²⁸Al in the p1/2–s1/2–d5/2 shell model with pairing and quadrupole forces, spin 0

²⁸Al is modelled as seven protons and nine neutrons outside an inert ¹²C core, in the finite basis of the orbits 0p1/2, 1s1/2 and 0d5/2 at ε = 0, 3.1 and 3.9 MeV. They interact only through isovector pairing of time-reversed states, with G = 1 MeV (so that a J = 0 pair in one orbit gains (j + ½)G), and the force −0.2 MeV·(r₁r₂/b²)² P₂(cos θ₁₂) between distinct nucleons, for oscillator orbitals of length b. Bound E, the lowest of the 15 levels with spin I = 0 and either parity.

After allowing for any numerical error, bounds are rounded outwards (lower ones down, upper ones up). Gaps come from the printed numbers.

Diagonal elements of the interaction V, in MeV:
p1/2–p1/2, J = 0, 1: −1.00, 0
p1/2–s1/2, J = 0, 1: 0, 0 (T = 0) and 0, 0 (T = 1)
p1/2–d5/2, J = 2, 3: 0, 0 (T = 0) and 0, 0 (T = 1)
s1/2–s1/2, J = 0, 1: −1.00, 0
s1/2–d5/2, J = 2, 3: 0.08, −0.40 (T = 0) and −0.08, 0.40 (T = 1)
d5/2–d5/2, J = 0…5: −3.56, −0.37, −0.06, 0.23, 0.28, −0.20
Between J = 0 pairs in p1/2, s1/2, d5/2, V ≈ [−1.00, −1.00, −1.73; −1.00, −1.00, −2.42; −1.73, −2.42, −3.56].

Average over all determinants of protons (p1/2)² (s1/2)² (d5/2)³, neutrons (p1/2)² (s1/2)² (d5/2)⁵. Pair counts times means of the unrounded V, isospin 0 then 1, are 3·0 + 3·(−1.000) for p1/2–p1/2, 3·0 + 3·(−1.000) for s1/2–s1/2, 8·(−0.200) + 24·0.200 for s1/2–d5/2 and 8.75·(−0.080) + 19.25·(−0.088) for d5/2–d5/2, with a mean of 0 for the other 48 pairs. With Σε = 43.6, this centroid, taken without regard to spin, is 38.41.

H is the sum over 120 pairs of V + (ε₁ + ε₂)/15, whose lowest eigenvalues, with their (J, T), are at least −5.433 (0⁺, 1), −0.272 (3⁺, 0), −0.209 (1⁺, 0), −0.101 (0⁺, 1), −0.001 (1⁺, 0), 0.021 (2⁺, 1), 0.206 (0⁻, 0), 0.206 (0⁻, 1), 0.206 (1⁻, 0) and 0.206 (1⁻, 1). So E ≥ 120·(−5.433) ≥ −651.96. By Yang's bound one pair state holds at most 16·6/(2·20) = 12/5 pairs, so filling the multiplets gives E ≥ (36/5)·(−5.433) + (84/5)·(−0.272) + (36/5)·(−0.209) + (36/5)·(−0.101) + (36/5)·(−0.001) + 36·0.021 + (12/5)·0.206 + (36/5)·0.206 + (36/5)·0.206 + (108/5)·0.206 ≥ −37.26.

Minimizing ⟨H⟩ over two-body density matrices that obey necessary conditions gives a lower bound. Coupled to good angular momentum, the matrix has 30 entries, with ⟨I²⟩ = 0 and ⟨T²⟩ ≥ 2. D, Q and G require ⟨O†O⟩ ≥ 0 for O = aa, a†a† and a†a, and T1 and T2 require ⟨O†O + OO†⟩ ≥ 0 for a†a†a† and a†a†a, in blocks labelled by the rank, parity and isospin of O. Where a row's optimum clearly violates a block not yet imposed, one is named. The last row gives up isospin averaging, to fix exactly Z = 7 valence protons.
conditions | blocks, largest size | E ≥ | gap | violated eigenvalue | time
D | 16, 3 | −396.51 | 6870% | G(1⁺, 0): −15 | 30 ms
DQ | 32, 3 | 15.58 | 266% | G(1⁺, 0): −0.53 | 40 ms
DG | 36, 3 | 25.29 | 110% | Q(3⁺, 0): −0.23 | 40 ms
DQG | 52, 3 | 27.83 | 70% | T2(3/2⁺, 1/2): −0.037 | 60 ms
+T1 | 75, 8 | 27.83 | 70% | T2(3/2⁺, 1/2): −0.037 | 0.1 s
+T2 | 102, 24 | 28.61 | 57% | – | 0.3 s
+sharp Z | 110, 48 | 30.93 | 20% | – | 2 s
From above, diagonalization in the better parity sector (96 states, 70 ms) gives 32.17. So 30.93 ≤ E ≤ 32.17 MeV, with the lower bound from the +sharp Z row, whose own certificate isn't printed. Gaps to that upper bound are shares of 6.24 MeV, the trial state's gain below the centroid.

In the trial state, the DQG certificate's squares make up its gap of 4.34 MeV (T² 93%, Q 7%, G under 1%). Of its 20 G blocks, these matter most. Listed, from unrounded values, are the lowest eigenvalue at the DQ optimum, the MeV lost if the block is dropped, its squares' value in the trial state, and the main transitions in its leading square (where that is well determined).
block | eigenvalue | loss | value | transitions
(1⁺, 0) | −0.53 | 1.6 | <0.001 | –
(3⁺, 0) | −0.32 | 1.4 | 0.01 | 45% d5/2→s1/2, 36% s1/2→d5/2, 19% d5/2→d5/2
(5⁺, 0) | −0.17 | 0.90 | 0 | 100% d5/2→d5/2
(2⁺, 0) | −0.32 | 0.54 | 0.01 | 54% d5/2→s1/2, 46% s1/2→d5/2
(1⁻, 0) | −0.24 | 0.090 | 0.001 | 92% s1/2→p1/2, 8% p1/2→s1/2
(3⁻, 0) | −0.14 | 0.081 | <0.001 | 93% d5/2→p1/2, 7% p1/2→d5/2
(2⁻, 0) | −0.14 | 0.076 | <0.001 | 93% d5/2→p1/2, 7% p1/2→d5/2
(0⁻, 0) | −0.24 | 0.062 | <0.001 | 92% s1/2→p1/2, 8% p1/2→s1/2

The orbits' occupations (uncertified), and the number of pairs in the fullest J = 0 isotriplet:
optimum | p1/2 | s1/2 | d5/2 | pairs
DQ | 3.74 | 2.94 | 9.32 | 6.05
DQG | 3.92 | 3.15 | 8.93 | 3.60
+T1 | 3.92 | 3.15 | 8.93 | 3.60
+T2 | 3.92 | 3.14 | 8.94 | 3.54
diagonalization | 3.90 | 3.24 | 8.86 | 3.22

The lowest level of each of these spins, with the same H, has these two lower bounds and upper bound:
I | DQG | +T2, proton number fixed exactly | E ≤
0 | 27.83 | 30.93 | 32.17
1 | 27.94 | 30.41 | 35.23
2 | 28.20 | 30.48 | 33.91
3 | 28.65 | 31.19 | 34.61
4 | 29.28 | 32.35 | 34.04
5 | 30.51 | 33.91 | 35.42
6 | 32.63 | 36.15 | 39.24
These figures can't order I = 1, 2 or 3 against I = 0. Above the I = 0 level, I = 4 lies at 0.18 to 3.11, I = 5 lies at 1.74 to 4.49 and I = 6 lies at 3.98 to 8.31 MeV.